A one-dimensional complex ABC with contact forces

The real line holds one particle A of mass 2 and charge −1, one particle B of mass 1 and charge −1 and one particle C of mass 3 and charge 2. H = Σpᵢ²/2mᵢ + Σgᵢⱼδ(xᵢ − xⱼ) over three pairs (ħ = 1), with the charges' products g(AB) = 1, g(AC) = −2 and g(BC) = −2. Is ABC stable, and where is the bottom E of its spectrum?

Decimal bounds, including those on the margin of stability, are rounded outwards (lower ones down, upper ones up). Percentages come from the printed bounds.

A pair of reduced mass μ has the cusp exp(−κ|x|), with κ = −μg: κ(AB) = −1 × 2/3 = −2/3, κ(AC) = 2 × 6/5 = 12/5 and κ(BC) = 2 × 3/4 = 3/2. So AC is bound at −½ × 12/5 × 2 = −12/5 and BC is bound at −½ × 3/2 × 2 = −3/2.

Hall–Post: the internal kinetic energy is the sum of the pairs' relative ones with weights (mᵢ + mⱼ)/6, and each weight divides that pair's energy. Dropping the AB repulsion leaves E ≥ −(12/5)/(5/6) − (3/2)/(2/3) = −513/100 = −5.1300.

Barta: E is at least the least Hψ/ψ of any positive ψ. The product ψ of the three cusps cancels every δ, and decays in each gap at the rate a = Σκ of the pairs spanning it. With vᵢ = −∂ᵢ ln ψ/mᵢ, the three orderings up to reflection have
ordering | a | v | Hψ/ψ = −Σ½mv² | probability
ABC | 26/15, 39/10 | −13/15, −13/6, 13/10 | −169/225 − 169/72 − 507/200 = −169/30 | 25/194
ACB | 26/15, 5/6 | −13/15, 3/10, 5/6 | −169/225 − 27/200 − 25/72 = −37/30 | 117/194
BAC | 5/6, 39/10 | −5/6, −23/15, 13/10 | −25/72 − 529/225 − 507/200 = −157/30 | 26/97
The least value, in ABC, proves E ≥ −169/30 ≥ −5.6334. The probabilities go as 1/Πa, and averaging gives E ≤ −8359/2910 ≤ −2.8725.

The v need not be a gradient. Squaring ∂ᵢ + mᵢvᵢ proves E ≥ −max Σ½mv² whenever the separation speeds of two neighbours, before and after their exchange, add up to at least −2g: −2 for AB, 4 for AC and 4 for BC. The optimum rounds to this, with v reversed and negated in mirror images.
ordering | v | Σ½mv²
ABC | −0.48, −1.86, 0.94 | 3.2856
ACB | −1.36, 0.38, 1.58 | 3.3144
BAC | −0.61, −1.23, 1.03 | 3.2903
In ACB, for instance, AC has 1.74 + 2.26 = 4 with CAB and CB has 1.2 + 2.8 = 4 with ABC. Hence E ≥ −3.3144.

For an upper bound, let the rate in a gap depend freely on the two groups that it separates: a = 2.2 for A–BC, 1.1 for B–AC and 3.6 for C–AB.
ordering | probability, rounded to sum to 1 | v | Σ½mv² | contacts Σga
ABC | 0.1594 | −1.1, −1.4, 1.2 | 4.350 | 2.2 − 7.2 = −5
ACB | 0.5217 | −1.1, 11/30, 1.1 | 2.017 | −4.4 − 2.2 = −6.6
BAC | 0.3189 | −1.1, −1.25, 1.2 | 4.328 | 1.1 − 7.2 = −6.1
The unrounded entries give E ≤ −3.0600, and sums of 3, 8 and 24 such functions give −3.0944, −3.1307 and −3.1364 (0.38 s).

Against E ≤ −3.1364, relative gaps are 64% for Hall–Post, 80% for Barta and 5.2% for the unrounded v, whose bound is −3.2991 (5 ms). Dropping the AB repulsion lowers that to −3.998. Uncertified, the optimum's multipliers (and the trial state) give probability 0.410 (0.483) to ACB, 0.361 (0.340) to BAC and 0.229 (0.177) to ABC, while ⟨δ⟩ is 0.44 (0.64) for AB, 2.23 (2.25) for AC and 1.29 (1.20) for BC.

Thresholds are −12/5 for B + AC, −3/2 for A + BC and 0 for C + AB. So ABC is stable, by at least 0.7364 and at most 0.8991, against B + AC.